First hole band in a continuum model of twisted bilayer MoS₂ at 3°

Take a moiré period of 6.0 nm and a mass of 0.55 mₑ, rounded so that a wave p = (h, j), in reciprocal vectors 60° apart, costs 101|p|² = 101(h² + hj + j²) meV. Summing over g = (1, 0), (−1, 1), (0, −1), and with illustrative couplings, one valley's holes see −42 Σ cos(g·r + 145°) in layer 1 and −42 Σ cos(g·r − 145°) in layer 2. Tunnelling out of layer 2 multiplies by −24 Σ exp(iq·r), over q = (−1/3, −1/3), (2/3, −1/3), (−1/3, 2/3). Bloch vector k has p = k + G + K in layer 1 and k + G − K in layer 2, with K = (1/3, 1/3). G is any reciprocal vector. With bands E₁(k) ≤ E₂(k) ≤ …, bound the first one's width W and the gap Δ = min E₂ − max E₁, and test whether the band is topological.

Bounds not marked as approximate are rounded outwards (lower ones down, upper ones up), scaled squared distances up and margins down. Percentages and bounds on W and Δ come from the printed numbers.

The potential is at least −114.2 and the tunnelling at most 72 in norm, so H ≥ 101|p|² − 186.2. Using that on the waves beyond a cutoff, in the Schur complement, gives a lower matrix to set against Ritz's. At Γ and ±K, combine each wave with its turns by 120°, which takes (1, 0) to (−1, 1), and by 240°, weighted by 1, ωᵐ and ω²ᵐ, with ω = exp(2πi/3). H conserves this rotation index m, and the waves with |p|² ≤ 1/3 give these small matrices:

k | m | layer: diagonal entry | size of coupling | lowest level ≤ | with more waves
Γ | 0 | 1: 101/3 − 42 cos 145° ≈ 68.071; 2: 101/3 − 42 cos 145° ≈ 68.071 | 48 | 20.08 | [14.29, 14.30]
Γ | 1 | 1: 101/3 − 42 cos 265° ≈ 37.33; 2: 101/3 − 42 cos 265° ≈ 37.33 | 24 | 13.33 | [2.82, 2.83]
Γ | 2 | 1: 101/3 − 42 cos 25° ≈ −4.398; 2: 101/3 − 42 cos 25° ≈ −4.398 | 24 | −28.39 | [−33.94, −33.93]
K | 0 | 1: 101/3 − 42 cos 145° ≈ 68.071; 2: 0 | 24√3 | −19.68 | [−36.72, −36.71]
K | 1 | 1: 101/3 − 42 cos 25° ≈ −4.398 | – | −4.39 | [−24.57, −24.56]
K | 2 | 1: 101/3 − 42 cos 265° ≈ 37.33 | – | 37.33 | [17.03, 17.04]

Inversion with the layers swapped gives −K the levels of K, with the same m. In the whole zone |k| ≤ 1/√3, and one lower matrix serves for all levels below −11 if the omitted waves lie higher:

waves | omitted waves at least | upper − lower for E₁ and E₂ at the corners
24 | 101(√(13/3) − 1/√3)² − 186.2 ≈ 42 | up to about 7.4
42 | 101(√(19/3) − 1/√3)² − 186.2 ≈ 194 | up to about 0.22
72 | 101(√(31/3) − 1/√3)² − 186.2 ≈ 516 | up to about 0.0012

The symmetry k → −k, the rotations and a mirror with complex conjugation leave 1/12 of the zone, a triangle with corners Γ = (0, 0), M = (1/2, 0) and K = (1/3, 1/3). Cut it into cells, and let μ ≤ E₁ be the lower matrix's least eigenvalue. For any point c, μ − 101|k − c|² is concave in k, so its least value at the corners bounds the whole cell. With rounded entries, four triangles give E₁ ≥ −38.30:

corners | μ there | c | 101 × squared distance to c | least difference
Γ, (1/4, 0), (1/6, 1/6) | −33.94, −34.75, −35.06 | (0.09, 0.09) | 2.46, 1.95, 1.79 | −36.85
(1/6, 1/6), (1/3, 1/12), K | −35.06, −35.43, −36.72 | (0.27, 0.27) | 3.24, 2.74, 1.22 | −38.30
(1/4, 0), M, (1/6, 1/6) | −34.75, −35.48, −35.06 | (0.34, 0.08) | 2.20, 1.94, 2.28 | −37.42
(1/3, 1/12), M, K | −35.43, −35.48, −36.72 | (0.4, 0.19) | 2.32, 2.74, 1.56 | −38.28

From above, freeze each cell's lowest state at its centre. Its energy is convex in k, so the corners prove E₁ ≤ −32.08:

corners | frozen state's energy there
Γ, (1/4, 0), (1/12, 1/12) | −32.08, −32.99, −33.99
(1/12, 1/12), (1/4, 0), (1/6, 1/6) | −33.51, −33.97, −34.28
(1/6, 1/6), M, K | −32.54, −32.60, −34.36
(1/4, 0), M, (1/6, 1/6) | −33.76, −32.72, −33.42

E₂ is bounded from below like E₁, after adding to the lower matrix a large multiple of the projector on the centre's lowest state, which has rank one. Conversely, E₁ ≤ −36.7143 at K, E₁ ≥ −33.9399 at Γ and E₂ ≤ −25.6872 at M, so Δ ≤ 8.2527 and W ≥ 2.7744. The slack is the distance to that, as a share of it. Now bisect the worst cell repeatedly, each half keeping its parent's bound if that is better. Here the corner values and distances aren't rounded.

triangles, at most | min E₁ ≥ | max E₁ ≤ | min E₂ ≥ | W ≤ | slack | time
4 | −38.25 | −32.08 | −28.49 | 6.17 | 122% | 0.1 s
16 | −36.77 | −33.81 | −25.85 | 2.96 | 6.7% | 0.7 s
64 | −36.7147 | −33.9397 | −25.6878 | 2.7750 | 0.022% | 2.9 s

So 2.7744 ≤ W ≤ 2.7750 and 8.2519 ≤ Δ ≤ 8.2527 meV. The band is isolated, with Δ/W ≥ 2.9, and has m = 2, 0 and 0 at Γ, K and −K. Up to sign, their sum is the Chern number modulo 3, so it isn't zero.

As the bias (half of which is added to layer 1, and half taken from the last layer) varies from its 0 meV, these are the lowest state's m and the least margin by which it lies below the next:

bias | Γ | K | −K
0 | 2, by 21 | 0, by 12 | 0, by 12
5 | 2, by 22 | 0, by 16 | 0, by 7.9
15 | 2, by 26 | 0, by 25 | 1, by 0.44
40 | 2, by 41 | 0, by 46 | 1, by 19
80 | 2, by 45 | 0, by 80 | 1, by 42

So bands 1 and 2 touch at −K between 5 and 15.